Bounds without integrals for a linear rotor in an axial field

(a) A linear rotor has H = L² + V with V = 2 cos θ − 2 cos²θ, in units of its rotational constant. E₀ is its lowest energy. Enclose E₀ between the extremes of local energies.
(b) As in (a), with V = 2 cos θ − 4 cos²θ.
(c) As in (a), with V = 2 cos θ − 10 cos²θ.

Bounds are rounded outwards (lower ones down, upper ones up). Gaps and percentages come from the rounded numbers as printed.

(a) The ground state has no node, so work among functions of θ alone. Here ∇²ψ = ψ″ + ψ′ cot θ, with weight sin θ. With c = cos θ ∈ [−1, 1], V = 2c − 2c².

The positive function φ = exp(−∫W dθ) has the local energy U = Hφ/φ = V + div W − W², where div W = W′ + W cot θ. Barta's inequality gives E₀ ≥ inf U. If φ has finite energy, its energy is an average of U, so E₀ ≤ sup U too.

With W = (bc + a) sin θ, U = b²c⁴ + 2abc³ + (a² − b² + 3b − 2)c² + (−2ab + 2a + 2)c − a² − b, and inf U is largest near a = −1.02 and b = 0.243. For W = (c/4 − 1) sin θ,
  div W = 3c²/4 − 2c − 1/4 and W² = −c⁴/16 + c³/2 − 15c²/16 − c/2 + 1
  U = c⁴/16 − c³/2 − 5c²/16 + c/2 − 5/4
  U + 63/40 = c⁴/16 − c³/2 − 5c²/16 + c/2 + 13/40 = (c + 3/4)²[(1 − c)(17/32 − c/16) + 3/256] + (5c/256 + 401/20480) ≥ 0
so E₀ ≥ −63/40 = −1.575.

The same form can make sup U small instead. For W = (7c/100 − 6/5) sin θ,
  div W = 21c²/100 − 12c/5 − 7/100 and W² = −49c⁴/10000 + 21c³/125 − 14351c²/10000 − 21c/125 + 36/25
  U = 49c⁴/10000 − 21c³/125 − 3549c²/10000 − 29c/125 − 151/100
  −73/50 − U = (c + 1)[(8281/50000)(c + 50/91)² + c²(91/12500 − 49c/10000)] ≥ 0
so E₀ ≤ −73/50 = −1.46. Here φ is smooth and bounded.

So −1.575 ≤ E₀ ≤ −1.460, a gap of 4.6% of the zero-point energy (2.52). Numerically (uncertified) E₀ ≈ −1.4823. On the same scale the lower bound misses it by 3.7%, and the upper by 0.88%.

(b) With c = cos θ ∈ [−1, 1], V = 2c − 4c².

With W = (bc + a) sin θ, U = b²c⁴ + 2abc³ + (a² − b² + 3b − 4)c² + (−2ab + 2a + 2)c − a² − b, and inf U is largest near a = −1.06 and b = 0.673. For W = (2c/3 − 1) sin θ,
  div W = 2c² − 2c − 2/3 and W² = −4c⁴/9 + 4c³/3 − 5c²/9 − 4c/3 + 1
  U = 4c⁴/9 − 4c³/3 − 13c²/9 + 4c/3 − 5/3
  U + 17/6 = 4c⁴/9 − 4c³/3 − 13c²/9 + 4c/3 + 7/6 = (c + 5/6)²[(1 − c)(44/27 − 4c/9) + 26/567] + (16/567)(c − 1/3)² ≥ 0
so E₀ ≥ −17/6 > −2.84.

The same form can make sup U small instead. For W = (9c/50 − 39/25) sin θ,
  div W = 27c²/50 − 78c/25 − 9/50 and W² = −81c⁴/2500 + 351c³/625 − 6003c²/2500 − 351c/625 + 1521/625
  U = 81c⁴/2500 − 351c³/625 − 2647c²/2500 − 349c/625 − 3267/1250
  −63/25 − U = (c + 1)[(c + 1/3)²(207789/440000 − 81c/2500) + (2523/17600)(c + 233/435)²] ≥ 0
so E₀ ≤ −63/25 = −2.52. Here φ is smooth and bounded.

So −2.84 ≤ E₀ ≤ −2.52, a gap of 9.3% of the zero-point energy (3.44). Numerically (uncertified) E₀ ≈ −2.557. On the same scale the lower bound misses it by 8.2%, and the upper by 1.1%.

(c) With c = cos θ ∈ [−1, 1], V = 2c − 10c².

With W = (bc + a) sin θ, U = b²c⁴ + 2abc³ + (a² − b² + 3b − 10)c² + (−2ab + 2a + 2)c − a² − b, and inf U is largest near a = −1.11 and b = 1.68. For W = (9c/5 − 1) sin θ,
  div W = 27c²/5 − 2c − 9/5 and W² = −81c⁴/25 + 18c³/5 + 56c²/25 − 18c/5 + 1
  U = 81c⁴/25 − 18c³/5 − 171c²/25 + 18c/5 − 14/5
  U + 83/12 = (c + 5/6)²[(1 − c)(144/25 − 81c/25) + 3/20] + 1/80 ≥ 0
so E₀ ≥ −83/12 > −6.917.

The same form can make sup U small instead. For W = (c/5 − 13/5) sin θ,
  div W = 3c²/5 − 26c/5 − 1/5 and W² = −c⁴/25 + 26c³/25 − 168c²/25 − 26c/25 + 169/25
  U = c⁴/25 − 26c³/25 − 67c²/25 − 54c/25 − 174/25
  −3197/500 − U = (c + 2/3)²[(c + 1)(17/15 − c/25) + 52/9675] + (196/1935)(c + 323/420)² ≥ 0
so E₀ ≤ −3197/500 = −6.394. Here φ is smooth and bounded.

With W = (kc² + bc + a) sin θ, U = k²c⁶ + 2bkc⁵ + (2ak + b² − k²)c⁴ + (2ab − 2bk + 4k)c³ + (a² − 2ak − b² + 3b − 10)c² + (−2ab + 2a − 2k + 2)c − a² − b, and inf U is largest near a = −1.82, b = 1.76 and k = 0.823. For W = (21c²/25 + 44c/25 − 46/25) sin θ,
  div W = 84c³/25 + 132c²/25 − 134c/25 − 44/25 and W² = −441c⁶/625 − 1848c⁵/625 + 437c⁴/625 + 5896c³/625 − 2112c²/625 − 4048c/625 + 2116/625
  U = 441c⁶/625 + 1848c⁵/625 − 437c⁴/625 − 3796c³/625 − 838c²/625 + 1948c/625 − 3216/625
  U + 292/45 = (c + 2/3)²[(1 − c)[(c + 1)[(1 − c)(441c/625 + 1701/625) + 171/625] + 12/625] + 2/625] + (4/1875)(1 − c) ≥ 0
so E₀ ≥ −292/45 > −6.489.

So −6.489 ≤ E₀ ≤ −6.394, a gap of 1.7% of the zero-point energy (5.58). Numerically (uncertified) E₀ ≈ −6.4159. On the same scale the lower bounds −6.917 and −6.489 miss it by 9.0% and 1.3%, and the upper by 0.39%.